A two-dimensional donor in a disc with a magnetic field and a flux line: local-energy bounds

In effective atomic units, H = ½(−i∇ + A)² − 1/r acts in the 2D continuum region r < 2, with ψ = 0 at r = 2. The vector potential A_φ = 0.25r + 0.5/r describes a uniform field B = 0.5 and a line of 0.5 flux quanta at the centre. States go as e^(imφ). The wave function is regular at r = 0. Bound E, the lowest level with m = 0, from both sides. Levels are counted within that sector.

Bounds, including intermediate ones, are rounded outwards (lower ones down, upper ones up). Gaps and shortfalls come from the printed numbers.

Here ½(m/r + A_φ)² = 0.125/r² + 0.125 + 0.03125r², so the kinetic energy has angular momentum 1/2. The terms 0.125 + 0.03125r² are at least 0.125. Removing the wall at r = 2 lowers every level, to the Coulomb level n = 1/2 + 1/2 = 1, so E ≥ −1²/(2·1²) + 0.125 = −0.3750. A share 0.64 of the kinetic energy holds −1/r above its level n = 1, −0.5/0.64. The other 0.36 sees the empty cavity, whose lowest level exceeds 1.233, so E ≥ 0.36·1.233 − 0.5/0.64 + 0.125 ≥ −0.2124. The tangent 1/r ≤ (1/8)/r² + 2 turns the empty cavity's Bessel order 1/2 into 0. That function's first positive zero exceeds 2.404, so E ≥ 2.404²/8 − 2 + 0.125 ≥ −1.153.

Put r = 2x and write the radial function as r^(1/2) f(x). On 0 < x < 1,
  Hf = [−x f″ − 2f′ − (4 − x − x³)f]/(8x).
The boundary condition is f(1) = 0. If f > 0 inside, E lies between the extremes of the local energy e = Hf/f (Barta). For e to stay finite, f needs f′(0) = −2f(0) (the cusp) and f″(1) = −2f′(1).

For f = a₀ + a₁x + a₂x² + a₃x³ that means 2a₀ + a₁ = 0, a₀ + a₁ + a₂ + a₃ = 0 and a₁ + 3a₂ + 6a₃ = 0, so f = 3 − 6x + 4x² − x³ = (1 − x)(3 − 3x + x²). Then e = (3 − 7x + 4x² − 3x³ + x⁴)/(24 − 24x + 8x²), which is least at x = 1 and greatest at x = 0, so −0.25 ≤ E ≤ 0.125.

Degree 4 allows:
  f = (1 − x)(14 − 14x + 6x² − x³) = 14 − 28x + 20x² − 7x³ + x⁴,
  f′ = −28 + 40x − 21x² + 4x³,
  f″ = 40 − 42x + 12x²,
  8x·Hf = 6x − 24x² + 42x³ − 39x⁴ + 21x⁵ − 7x⁶ + x⁷,
  e = (6 − 18x + 24x² − 15x³ + 6x⁴ − x⁵)/(112 − 112x + 48x² − 8x³).
Expand both polynomials in x^j(1 − x)^(5 − j):
j | numerator | denominator | ratio
0 | 6 | 112 | 0.0536
1 | 12 | 448 | 0.0268
2 | 12 | 720 | 0.0167
3 | 9 | 584 | 0.0154
4 | 6 | 240 | 0.0250
5 | 2 | 40 | 0.0500
The denominators are positive, so f has no other zero and e is a weighted mean of the ratios. Rows 3 and 0 prove 0.0154 ≤ E ≤ 0.0536.

Degree 8 does better:
  f = (1 − x)(3541 − 3541x + 1642x² − 547x³ + 268x⁴ − 125x⁵ + 35x⁶ − 4x⁷) = 3541 − 7082x + 5183x² − 2189x³ + 815x⁴ − 393x⁵ + 160x⁶ − 39x⁷ + 4x⁸,
  f′ = −7082 + 10366x − 6567x² + 3260x³ − 1965x⁴ + 960x⁵ − 273x⁶ + 32x⁷,
  f″ = 10366 − 13134x + 9780x² − 7860x³ + 4800x⁴ − 1638x⁵ + 224x⁶,
  8x·Hf = 771x − 1546x² + 1180x³ − 741x⁴ + 850x⁵ − 1038x⁶ + 843x⁷ − 448x⁸ + 164x⁹ − 39x¹⁰ + 4x¹¹,
  e = (771 − 775x + 405x² − 336x³ + 514x⁴ − 524x⁵ + 319x⁶ − 129x⁷ + 35x⁸ − 4x⁹)/(28328 − 28328x + 13136x² − 4376x³ + 2144x⁴ − 1000x⁵ + 280x⁶ − 32x⁷).
Expand both polynomials in x^j(1 − x)^(9 − j):
j | numerator | denominator | ratio
0 | 771 | 28328 | 0.0272169
1 | 6164 | 226624 | 0.0271992
2 | 21961 | 806320 | 0.0272361
3 | 45563 | 1673944 | 0.0272190
4 | 60749 | 2234704 | 0.0271844
5 | 54077 | 1990208 | 0.0271715
6 | 32182 | 1183144 | 0.0272004
7 | 12345 | 453088 | 0.0272464
8 | 2766 | 101520 | 0.0272459
9 | 276 | 10152 | 0.0271868
Rows 5 and 7 prove 0.0271715 ≤ E ≤ 0.0272464. Subdivision sharpens that to 0.0271867 ≤ E ≤ 0.0272252, with e least at x = 1.

The next level in the sector is Δ ≈ 3.47 higher. Polynomials fitted to flatten e about a numerical solution's energy, checked exactly, give:
degree | lower | upper | gap/Δ | seconds
5 | 0.0240 | 0.0312 | 0.0021 | 0.007
7 | 0.027169 | 0.027246 | 2.2e-5 | 0.01
9 | 0.02720763 | 0.02720811 | 1.4e-7 | 0.01

At E ≈ 0.02721 the eigenfunction's series begins 1 − 2x + 1.46x² − 0.618x³ + 0.231x⁴ − 0.114x⁵, and f/3541 begins 1 − 2x + 1.46x² − 0.618x³ + 0.230x⁴ − 0.111x⁵. The printed f of degree 8 has ⟨r⟩ ≈ 0.8549, against 0.8549 for the eigenfunction (both uncertified). Its bounds are 1.1e-5 Δ apart, while its mean energy agrees with E to 1e-8 Δ. The comparison bounds fall short of the best upper bound by 0.12 Δ (free atom), 0.069 Δ (shared kinetic energy) and 0.34 Δ (inverse-square tangent).

The sector's lowest level of H + g/r is concave in g, with slope ⟨1/r⟩. Local-energy bounds put it above 0.1794 at g = 0.1, above −0.1295 at g = −0.1 and below 0.0273 at g = 0. The two chords give 1.521 ≤ ⟨1/r⟩ ≤ 1.568.